Particular solutions in a notched hexagon

The vertices are A(0, 0), B(6, 0), C(7, 1), D(4, 4), E(1, 4) and F(2, 2), anticlockwise. Enclose the lowest eigenvalues of the continuum −∇² with hard walls.

Bounds are rounded outwards (lower ones down, upper ones up), and the relative error ε is rounded up.

In polar coordinates about a corner, with θ = 0 on the next side and continuous across the polygon, write [ν] = J_ν(1.14r) sin νθ. If ν is a multiple of 180°/angle, this vanishes on both adjacent sides. The sum u of the terms below solves −∇²u = 1.14²u exactly, and is fitted to be small on the walls. Every fit starts from an accurate finite-element estimate of the level.

corner | angle | terms | r, θ at (3.5, 2) | value there
A | 45° | −1.51[4] | 4.031, 29.7° | −0.474133
B | 135° | 0.66[4/3] − 2.04[8/3] − 1.49[4] | 3.202, 96.3° | 0.865205
C | 90° | −1.44[2] − 1.61[4] | 3.640, 29.1° | −0.834602
D | 135° | 1.28[4/3] − 0.3[8/3] + 0.78[4] | 2.062, 76.0° | 0.668936
E | 63.43° | −0.65[2.838] | 3.202, 24.8° | −0.261292
F | 251.57° | 1.17[0.716] + 0.02[1.431] − 1.33[2.147] − 0.37[2.862] + 0.75[3.578] − 0.79[4.293] | 1.500, 135.0° | 1.031693

side | u at its midpoint, corner by corner | proved bound on its size along the side
AB | 0.3026 − 0.3850 + 0.0981 = 0.0157 | 0.017
BC | −0.0193 + 0.1665 + 0.1796 − 0.3227 = 0.0041 | 0.0084
CD | −0.2788 + 0.0563 − 0.1196 + 0.3434 = 0.0013 | 0.016
DE | 0.4750 − 0.0989 − 0.2322 − 0.1409 = 0.0030 | 0.016
EF | 0.3687 − 0.6212 − 0.0310 + 0.2782 = −0.0053 | 0.011
FA | −0.4063 + 0.4478 − 0.2964 + 0.2545 = −0.0004 | 0.023

On the disc of radius 1.5 about (3.5, 2), the angular mean of u is 0.99581 J₀(1.14r), whose square integrates to 0.99581²π×1.5²(J₀² + J₁²), with J₀ = 0.39220 and J₁ = 0.57833 at the rim. So ‖u‖ ≥ 1.85. Then ε = (wall maximum)√area/‖u‖ ≤ 0.023√18/1.85 ≤ 0.053, and Moler–Payne puts a level between 1.14²/(1 ± ε), in [1.23, 1.38]. It is λ₁, since finite elements prove λ₂ ≥ 2.73. Longer sums, with the wavenumber refitted, give:

terms | relative error ε | lower | upper | time
24 | 0.0072 | 1.297 | 1.317 | 0.4 s
32 | 0.00035 | 1.30679 | 1.30772 | 0.4 s
40 | 7.6×10⁻⁵ | 1.30715 | 1.30736 | 0.5 s
48 | 2.6×10⁻⁵ | 1.307220 | 1.307289 | 0.6 s

With one corner left out and all 40 terms placed at the others, ε is 0.39 without F (ν = 0.716), 0.023 without D (ν = 4/3), 0.011 without B (ν = 4/3), 9.0×10⁻⁵ without A (ν = 4), 6.0×10⁻⁵ without C (ν = 2) and 6.0×10⁻⁵ without E (ν = 2.838).

Higher levels are enclosed in the same way, and numbered by finite-element bounds on their neighbours.

level | the one before ≤ | the next ≥ | ε, 48 terms | enclosure
2 | 1.31 | 3.29 | 4.0×10⁻⁵ | 2.76727 to 2.76750
3 | 2.77 | 4.59 | 2.2×10⁻⁵ | 3.33517 to 3.33533
4 | 3.34 | 5.37 | 7.1×10⁻⁵ | 4.66705 to 4.66772